Weighted Anderson clusters for the spin-½ Heisenberg three-leg ladder

Each cell n ∈ ℤ has spins aₙ, bₙ and cₙ of length ½ (ħ = 1), and

H = Σₙ [aₙ·aₙ₊₁ + bₙ·bₙ₊₁ + cₙ·cₙ₊₁ + 2 (aₙ·bₙ + bₙ·cₙ)].

Bound the ground-state energy per cell, e, by sharing each coupling among its copies in a finite cluster, equally and then optimally.

Gaps and percentage ranges come from the printed, rounded bounds, and the ranges are rounded outwards (lower ends down, upper ends up).

If the translates of K add up to H, then e is at least K's lowest level. All bounds are verified and rounded outwards. On the consecutive sites b₁, c₁, a₂, b₂, c₂, a₃ (written b₁…a₃), equal shares give

K = a₂·a₃ + b₁·b₂ + c₁·c₂ + 2 a₂·b₂ + b₁·c₁ + b₂·c₂.

The sectors of K begin at −3.189 for total spin 0 (5 multiplets), −2.727 for 1 (9), −1.25 for 2 (5) and 1.75 for 3 (1). The lowest is a root of 64λ³ + 240λ² + 76λ − 123. So e ≥ −3.189.

The lowest multiplet has ⟨b₁·c₁⟩ = −0.50 and ⟨b₂·c₂⟩ = −0.38. To first order, moving part of a positive coupling to a copy with a higher mean raises the level. Optimizing and rounding gives

K = a₂·a₃ + b₁·b₂ + c₁·c₂ + 2 a₂·b₂ + 2 b₂·c₂.

The sectors of K begin at −3.1294 for total spin 0, −2.810 for 1, −1.831 for 2 and 1.75 for 3. The lowest is a root of 64λ³ + 240λ² + 108λ − 51. So e ≥ −3.130.

Matrix-product states of bond dimension χ give e ≤ −2.387 (χ = 2), −2.559 (χ = 4), −2.623 (χ = 8), −2.636 (χ = 16), −2.638 (χ = 32) and −2.639 (χ = 48). For 12 of the 25 clusters tried, picked by their results, the table has the lower bound with equal shares, that level's total spin, and the bound with optimized shares. A gap is the distance to −2.639 as a fraction of |e| ≈ 2.639.

cluster | spins | states | equal shares | total spin | gap | optimized | gap | time
a₁…c₂ | 6 | 64 | −3.130 | 0 | 19% | −3.130 | 19% | 0.01 s
a₁…a₃ | 7 | 128 | −2.946 | ½ | 12% | −2.933 | 11% | 0.03 s
c₁…a₄ | 8 | 256 | −2.883 | 0 | 9.2% | −2.846 | 7.8% | 0.08 s
a₁…c₃ | 9 | 512 | −2.791 | ½ | 5.8% | −2.741 | 3.9% | 0.07 s
a₁…a₄ | 10 | 1024 | −2.819 | 0 | 6.8% | −2.741 | 3.9% | 0.2 s
b₁…b₄ | 10 | 1024 | −2.991 | 0 | 13% | −2.771 | 5.0% | 0.3 s
c₁…c₄ | 10 | 1024 | −2.819 | 0 | 6.8% | −2.741 | 3.9% | 0.2 s
a₁…b₄ | 11 | 2048 | −2.822 | ½ | 6.9% | −2.720 | 3.1% | 0.3 s
a₁…c₄ | 12 | 4096 | −2.788 | 0 | 5.6% | −2.709 | 2.7% | 2 s
a₁…a₅ | 13 | 8192 | −2.747 | ½ | 4.1% | −2.694 | 2.1% | 2 s
a₁…b₅ | 14 | 16384 | −2.814 | 0 | 6.6% | −2.692 | 2.0% | 4 s
b₁…c₅ | 14 | 16384 | −2.814 | 0 | 6.6% | −2.692 | 2.0% | 3 s

So −2.692 ≤ e ≤ −2.639. The lower bound comes from the row a₁…b₅, by a separate certificate that is not printed. Optimized, a₁…c₃ already beats the −2.747 of 13 spins with equal shares. On a₁…b₄ optimizing gains 0.102. With the rest kept equal, reweighting aₙ·aₙ₊₁, bₙ·bₙ₊₁ and cₙ·cₙ₊₁ alone recovers 6% of the unrounded gain; aₙ·bₙ and bₙ·cₙ alone, 77% (separate gains need not add up).

On b₁…c₅, the rounded shares below, listed from left to right, prove e ≥ −2.693. This cluster's −2.692 in the table above uses the shares before rounding. At the optimum, some state of the lowest level gives all copies of a term one mean. The means are uncertified.

term | copies' means at equal shares | new shares | common mean at the optimum | trial state
aₙ·aₙ₊₁ | −0.40, −0.26, −0.39 | 0.3, 0.48, 0.22 | −0.342 | −0.310
bₙ·bₙ₊₁ | −0.22, −0.25, −0.23, −0.25 | 0.08, 0.32, 0.42, 0.18 | −0.222 | −0.208
cₙ·cₙ₊₁ | −0.26, −0.42, −0.27, −0.46 | 0.09, 0.33, 0.4, 0.18 | −0.325 | −0.310
aₙ·bₙ | −0.48, −0.46, −0.47, −0.51 | 0.27, 0.94, 0.74, 0.05 | −0.444 | −0.453
bₙ·cₙ | −0.66, −0.40, −0.41, −0.40, −0.42 | −0.02, 0.33, 0.94, 0.71, 0.04 | −0.457 | −0.453

The classical energy is −1.75, so fluctuations deepen it by 50.8 to 53.9%. Linear spin-wave theory gives −2.5247, above [−2.692, −2.639].

With coupling J on aₙ·bₙ and bₙ·cₙ, the cluster b₁…a₃ has these rounded best shares. The upper bounds use χ ≤ 16.

J | equal-share bound | shares of bₙ·cₙ | e ≥ | e ≤
0.5 | −2.303 | 0, 0.5 | −2.303 | −1.474
1 | −2.480 | 0, 1 | −2.475 | −1.794
3 | −4.168 | 0, 3 | −3.991 | −3.572
4 | −5.25 | 0, 4 | −4.923 | −4.539